Seven quantum particles joined as a network of 8 bonds: bounds from springs

Seven distinguishable particles of mass 1 move in the three-dimensional continuum at zero total momentum. They are bonded along 14, 15, 17, 24, 25, 34, 35, 36, and H = Σpᵢ²/2mᵢ + Σ_bonds v(r), with ħ = 1. Bound the ground-state energy E for v = ln r and v = r⁶.

Bounds are rounded outwards (lower ones down, upper ones up), and the constants in their formulas in the safe direction. Percentages come from the printed numbers.

If the kinetic energy is at least Σap², with each p conjugate to its bond, then E is at least the sum of the lowest levels e(a) of ap² + v. The naive split divides each particle's 1/2m equally among its bonds. Any springs kr²/2 on the bonds give a split that wastes nothing: if their ground state has ⟨r²⟩ = (3/2)D on a bond, then a = kD²/2 and p = Σₗ⟨rₗ·r⟩pₗ/⟨r²⟩ (optimized Hall–Post). In the tables D, a and e are rounded down in turn, and sums count each bond of a row. For k = 1 the normal modes' z = ω² solve (z − 1)(z − 3)(z² − 4z + 2)(z² − 8z + 14) = 0, and are 0.586, 1, 2.59, 3, 3.41, 5.41, so Σω = ΣD ≈ 9.28.
bonds | naive a | D | a
14, 15, 34, 35 | 1/6 + 1/6 = 1/3 | 1.09253 | 0.59681
17, 36 | 1/6 + 1/2 = 2/3 | 1.32428 | 0.87685
24, 25 | 1/4 + 1/6 = 5/12 | 1.13068 | 0.63921

For v = ln r, scaling gives e(a) ≥ 1.04433 + (ln a)/2. The best springs obey k ∝ 1/D, solved by iteration (0.05 s) and rounded.
bond | naive e | e at k = 1 | tuned k | D | a | e
14 (×4) | 0.4950 | 0.78625 | 1 | 1.10174 | 0.60691 | 0.79464
17 (×2) | 0.8415 | 0.97862 | 0.71 | 1.55312 | 0.85632 | 0.96677
24 (×2) | 0.6065 | 0.82056 | 0.96 | 1.14976 | 0.63453 | 0.81689
Summing over bonds gives E ≥ 4.8760 (naive), 6.74336 (k = 1) and 6.74588 (tuned k). Parabolas α + 0.366 kr²/2 that touch v lie above it, so envelope theory gives Σα + (3/2)Σω ≤ 0.4039 + 13.2300 × √0.366, and E ≤ 8.4078. A Gaussian with variances sD has ⟨H⟩ ≤ 3.3075/s + 4 ln s + 3.6922, so E ≤ 6.9318 at s = 0.827. Write it as exp(−ρ²/4s). Any function of this hyperradius ρ sees at most −0.73500∇² + 8 ln ρ − 7.6429 in 18 dimensions, the operator that reproduces those terms, so E ≤ 6.8950.
Thus 6.74588 ≤ E ≤ 6.8950. Relative to ⟨T⟩ = 4, the three splits fall short by 50%, 3.8% and 3.7%, and the envelope misses by 38%. Tuning the springs closes 2% of the gap left at k = 1.

For v = r⁶, scaling gives e(a) ≥ 4.33859 a^(3/4). The best springs obey k ∝ D², solved by iteration (0.05 s) and rounded.
bond | naive e | e at k = 1 | tuned k | D | a | e
14 (×4) | 1.903 | 2.9459 | 0.81 | 1.20578 | 0.58883 | 2.9163
17 (×2) | 3.200 | 3.9313 | 1 | 1.33332 | 0.88887 | 3.9717
24 (×2) | 2.250 | 3.1015 | 0.85 | 1.23188 | 0.64494 | 3.1223
Summing over bonds gives E ≥ 18.512 (naive), 25.8492 (k = 1) and 25.8532 (tuned k). Parabolas α + 4.91 kr²/2 that touch v lie below it, so envelope theory gives Σα + (3/2)Σω ≥ −9.599 + 13.001 × √4.91, and E ≥ 19.209. A Gaussian with variances sD has ⟨H⟩ ≤ 3.2504/s + 1626.7 s³, so E ≤ 26.978 at s = 0.161. Functions of its hyperradius see at most −0.72232∇² + 0.20540 ρ⁶ in 18 dimensions, so E ≤ 26.652.
Thus 25.8532 ≤ E ≤ 26.652. Relative to the best upper bound, the three splits fall short by 31%, 3.0% and 3.0%, and the envelope misses by 28%. Tuning the springs closes under 1% of the gap left at k = 1.